Building the Kantorovich potential of four dipoles on 9 sites of a Lieb lattice

A finite lattice model has four dipoles, at most one per site. The sites are A (1,0), B (0,1), C (1,1), D (2,1), E (1,2), F (0,3), G (1,3), H (2,3), J (1,4):

    A
  B C D
    E
  F G H
    J

The dipolar pair energy 216/r³ is rounded to w = 216, 76, 27, 19, 10, 8, 7, 3 at squared distances r² = 1, 2, 4, 5, 8, 9, 10, 16. The mean occupations are ρ = A 0.2, B 0.6, C 0.7, D 0.7, E 0.6, F 0.2, G 0.2, H 0.2, J 0.6. A plan is a mixture of configurations (lists of occupied sites) with these means, and V is the least mean repulsion of any plan. No quantum state with these occupations has less.

The pair energies are
   B   C   D   E  F   G   H   J
A 76 216  76  27  7   8   7   3
B    216  27  76 27  19  10   7
C        216 216 19  27  19   8
D             76 10  19  27   7
E                76 216  76  27
F                   216  27  76
G                       216 216
H                            76

Given any potential u on the sites, call a configuration's repulsion minus its sum of u its net energy. If c is the lowest of the 126 net energies, averaging gives V ≥ c + Σ u_i ρ_i. Start from the potential of ρ less the one unit of charge nearest the site (its own first), rounded: u = A 114, B 160, C 407, D 179, E 259, F 89, G 218, H 91, J 47. The lowest is CDFH, with c = 318 − 407 − 179 − 89 − 91 = −448, so V ≥ −448 + 792.2 = 344.2.

If every lowest configuration has at most k dipoles in a set S, but ρ(S) > k, raising u on S by δ gains δ(ρ(S) − k), until a fuller configuration ties. Each step scans many sets for an S with a large gain. It lists the configurations that are lowest, then one that ties with them soonest and its present net energy. A site written twice counts double, and is raised by 2δ.
1. S = ACEJ has ρ = 2.1 but gets 1 from CDFH. BDEJ has 2 there, at 220 − 160 − 179 − 259 − 47 = −425, so δ = 23. Now u = (137, 160, 430, 179, 282, 89, 218, 91, 70), c = −471, V ≥ 369.5.
2. S = ACJ has ρ = 1.5 but gets 1 from BDEJ, CDFH. CFHJ has 2 there, at 225 − 430 − 89 − 91 − 70 = −455, so δ = 16. Now u = (153, 160, 446, 179, 282, 89, 218, 91, 86), c = −487, V ≥ 377.5.
3. S = BC has ρ = 1.3 but gets 1 from BDEJ, CDFH, CFHJ. BCDG has 2 there, at 524 − 160 − 446 − 179 − 218 = −479, so δ = 8. Now u = (153, 168, 454, 179, 282, 89, 218, 91, 86), c = −495, V ≥ 379.9.
4. S = ACDE has ρ = 2.2 but gets at most 2 from BCDG, BDEJ, CDFH, CFHJ. ADEJ has 3 there, at 216 − 153 − 179 − 282 − 86 = −484, so δ = 11. Now u = (164, 168, 465, 190, 293, 89, 218, 91, 86), c = −517, V ≥ 382.1.
5. S = CE has ρ = 1.3 but gets 1 from ADEJ, BCDG, BDEJ, CDFH. CEHJ has 2 there, at 422 − 465 − 293 − 91 − 86 = −513, so δ = 4. Now u = (164, 168, 469, 190, 297, 89, 218, 91, 86), c = −521, V ≥ 383.3.
6. S = ABCEF has ρ = 2.3 but gets 2 from ADEJ, BCDG, BDEJ, CDFH, CEHJ. ACEJ has 3 there, at 497 − 164 − 469 − 297 − 86 = −519, so δ = 2. Now u = (166, 170, 471, 190, 299, 91, 218, 91, 86), c = −525, V ≥ 383.9.
7. S = ABBCCDEFHJ has ρ = 5.1 but gets at most 5 from ACEJ, ADEJ, BCDG, BDEJ, CDFH, CEFJ, CEHJ. BCFH has 6 there, at 318 − 170 − 471 − 91 − 91 = −505, so δ = 20. Now u = (186, 210, 511, 210, 319, 111, 218, 111, 106), c = −625, V ≥ 385.9.

No set is short now, yet the lowest configurations still can't be mixed into ρ. Maximizing over all potentials at once, a linear program, gives u = (180, 233, 563, 233, 319, 105, 183, 105, 123), c = −688 and V ≥ 388.8. Its lowest configurations do yield a plan, which attains that bound:
probability | configuration | repulsion | sum of u
0.3 | BDEJ | 27 + 76 + 7 + 76 + 7 + 27 = 220 | 908
0.2 | ACEJ | 216 + 27 + 3 + 216 + 8 + 27 = 497 | 1185
0.2 | BCDG | 216 + 27 + 19 + 216 + 27 + 19 = 524 | 1212
0.2 | CDFH | 216 + 19 + 19 + 10 + 27 + 27 = 318 | 1006
0.1 | BCEJ | 216 + 76 + 7 + 216 + 8 + 27 = 550 | 1238
Hence V = 0.3·220 + 0.2·497 + 0.2·524 + 0.2·318 + 0.1·550 = 388.8, which is 172.46 below the mean field, Σ_{i<j} w_ij ρ_i ρ_j = 561.26. Relative to that 172.46, the gap was 26% initially, 6.6% after step 2, 3.9% after step 4, 2.8% after step 6 and 1.7% after step 7.